Rydberg blockade on a 21-site patch of the square lattice, at detuning Δ = 0

21 atoms sit on a square grid of spacing 1 (dots are empty):
  .  .  .  1  .  .
  .  2  3  4  5  6
  .  7  8  9 10 11
 12 13 14 15 16  .
  . 17 18 19  .  .
  . 20 21  .  .  .
A radius of 1.2 blockades 30 pairs. No such pair may be doubly excited. In units of half the Rabi frequency, H = −Σ σˣᵢ − Δk on the allowed configurations, where k counts excited atoms and Δ = 0. Bound the lowest energy E₀.

Bounds, including those on Hψ/ψ, ⟨k⟩ and the cliques' levels, are rounded outwards (lower ones down, upper ones up). Widths come from the printed bounds.

Keeping the blockade only inside the cliques {1,4}, {2,3}, {5,6}, {7,8}, {9}, {10,11}, {12,13}, {14}, {15,19}, {16}, {17,18}, {20,21} enlarges the space, which can only lower the energy. Each clique is then a superatom whose drive grows as √size, with lowest level −√2 > −1.415 and −√1 = −1, so E₀ ≥ −9×1.415 − 3×1 = −15.735.

Off-diagonal elements are ≤ 0, so E₀ ≥ min Hψ/ψ for any ψ > 0 (Barta). The N(k) configurations with k excitations leave at most F(k) atoms free to be excited. Take ψ = 0.76ᵏ. Then Hψ/ψ (last column) is lowest for an excited set that leaves the most free:
k | N | such a set | its free atoms | F | −k/0.76 − 0.76F ≥
0 | 1 | {} | {1…21} | 21 | −15.96
1 | 21 | {1} | {2,3,5…21} | 19 | −15.76
2 | 180 | {1,12} | {2,3,5…11,14…21} | 17 | −15.56
3 | 827 | {1,5,11} | {2,3,7,8,9,12…21} | 15 | −15.35
4 | 2255 | {1,3,7,12} | {5,6,9,10,11,14…21} | 13 | −15.15
5 | 3829 | {1,5,9,11,16} | {2,3,7,12,13,14,17…21} | 11 | −14.94
6 | 4154 | {1,3,5,7,11,12} | {9,14…21} | 9 | −14.74
7 | 2932 | {1,3,5,7,9,11,12} | {14,16…21} | 7 | −14.54
8 | 1377 | {1,3,5,7,9,11,12,16} | {14,17…21} | 6 | −15.09
9 | 446 | {1,3,5,7,9,11,12,14,16} | {17,19,20,21} | 4 | −14.89
10 | 102 | {1,3,5,7,9,11,12,14,16,19} | {17,20,21} | 3 | −15.44
11 | 15 | {1,3,5,7,9,11,12,14,16,17,19} | {21} | 1 | −15.24
12 | 1 | {1,3,5,7,9,11,12,14,16,17,19,21} | {} | 0 | −15.79
So this ψ gives E₀ ≥ −15.96. From above, ψ = 0.7ᵏ weights the rows by N×0.49ᵏ ≈ 1, 10.3, 43.2, 97.3, 130, 108, 57.5, 19.9, 4.58, 0.726, 0.0814, 0.00586, 0.000192. The unrounded weights give ⟨k⟩ ≥ 4.183, so E₀ ≤ −(2/0.7)⟨k⟩ ≤ −11.95.

Now let ψ be any function of k. Barta gives E₀ ≥ −14.93 if every ratio r(k) = ψ(k+1)/ψ(k) has F(k)r(k) ≤ 14.93 − k/r(k−1). Rounding each down:
  r(0) = 14.93/21 → 0.7109
  r(1) = (14.93 − 1/0.7109)/19 → 0.7117
  r(2) = (14.93 − 2/0.7117)/17 → 0.7129
  r(3) = (14.93 − 3/0.7129)/15 → 0.7147
  r(4) = (14.93 − 4/0.7147)/13 → 0.7179
  r(5) = (14.93 − 5/0.7179)/11 → 0.7241
  r(6) = (14.93 − 6/0.7241)/9 → 0.7382
  r(7) = (14.93 − 7/0.7382)/7 → 0.7782
  r(8) = (14.93 − 8/0.7782)/6 → 0.7749
  r(9) = (14.93 − 9/0.7749)/4 → 0.8288
  r(10) = (14.93 − 10/0.8288)/3 → 0.9547
  r(11) = (14.93 − 11/0.9547)/1 → 3.408
and finally 14.93 − 12/3.408 ≈ 11 ≥ 0. This is a tridiagonal eigenproblem with squared off-diagonals (k+1)F(k) = 21, 38, 51, 60, 65, 66, 63, 56, 54, 40, 33, 12. Rayleigh's upper bound replaces F(k) by its mean (k+1)N(k+1)/N(k), giving 21, 2²×180/21 ≈ 34.3, 3²×827/180 ≈ 41.4, 4²×2255/827 ≈ 43.6, 5²×3829/2255 ≈ 42.5, 6²×4154/3829 ≈ 39.1, 7²×2932/4154 ≈ 34.6, 8²×1377/2932 ≈ 30.1, 9²×446/1377 ≈ 26.2, 10²×102/446 ≈ 22.9, 11²×15/102 ≈ 17.8, 12²×1/15 ≈ 9.60.

Or each excited atom brings its own factor:
atoms | neighbours | factor | true occupation ≈
1, 12 | 1: {4} | 0.8 | 0.47
2 | 2: {3,7} | 0.6 | 0.10
6, 20 | 6: {5,11} | 0.6 | 0.09
11, 21 | 11: {6,10} | 0.8 | 0.37
16, 19 | 16: {10,15} | 0.8 | 0.45
3, 7 | 3: {2,4,8} | 0.8 | 0.34
5, 17 | 5: {4,6,10} | 0.8 | 0.35
4, 13 | 4: {1,3,5,9} | 0.6 | 0.02
8 | 8: {3,7,9,14} | 0.6 | 0.02
9, 14 | 9: {4,8,10,15} | 0.8 | 0.40
10, 18 | 10: {5,9,11,16} | 0.6 | 0.02
15 | 15: {9,14,16,19} | 0.6 | 0.01
Of the 16,140 configurations, none is worse than the first of these three:
  none excited, all free: −12×0.8 − 9×0.6 ≥ −15.000
  {2,4,6,8,10,13,15,18,20} excited, none free: −9/0.6 ≥ −15.000
  {1,3,5,7,9,11,12,14,16,17,19,21} excited, none free: −12/0.8 ≥ −15.000
So E₀ ≥ −15.000, against −15.96 with one factor.

Barta's and Rayleigh's bounds, each optimized separately, with parameters counted after symmetry and widths relative to the 12.6177 that driving provably gains:
  ψ(k), from the two tridiagonal eigenvalues (12 parameters): [−14.9254, −11.9938], 23%
  a factor per excited atom (12 parameters, 0.1 s): [−15.0000, −12.5818], 19%
  × a function of k (23 parameters, 0.2 s): [−14.1641, −12.5876], 12%
  × a factor per free atom (34 parameters, 1 s): [−12.8818, −12.6150], 2.1%
  × pair factors at distance 2 in the blockade graph (56 parameters, 6 s): [−12.7772, −12.6157], 1.3%
  eigenvector (all 16,140 configurations): [−12.6178, −12.6177]

Elsewhere ψ(k) gives [−4.72, −4.39] at Δ = −4, [−30.54, −28.03] at Δ = 2 and [−240.61, −240.47] at Δ = 20. For large Δ the ends approach −12Δ − 12/Δ and −12Δ − 9.60/Δ.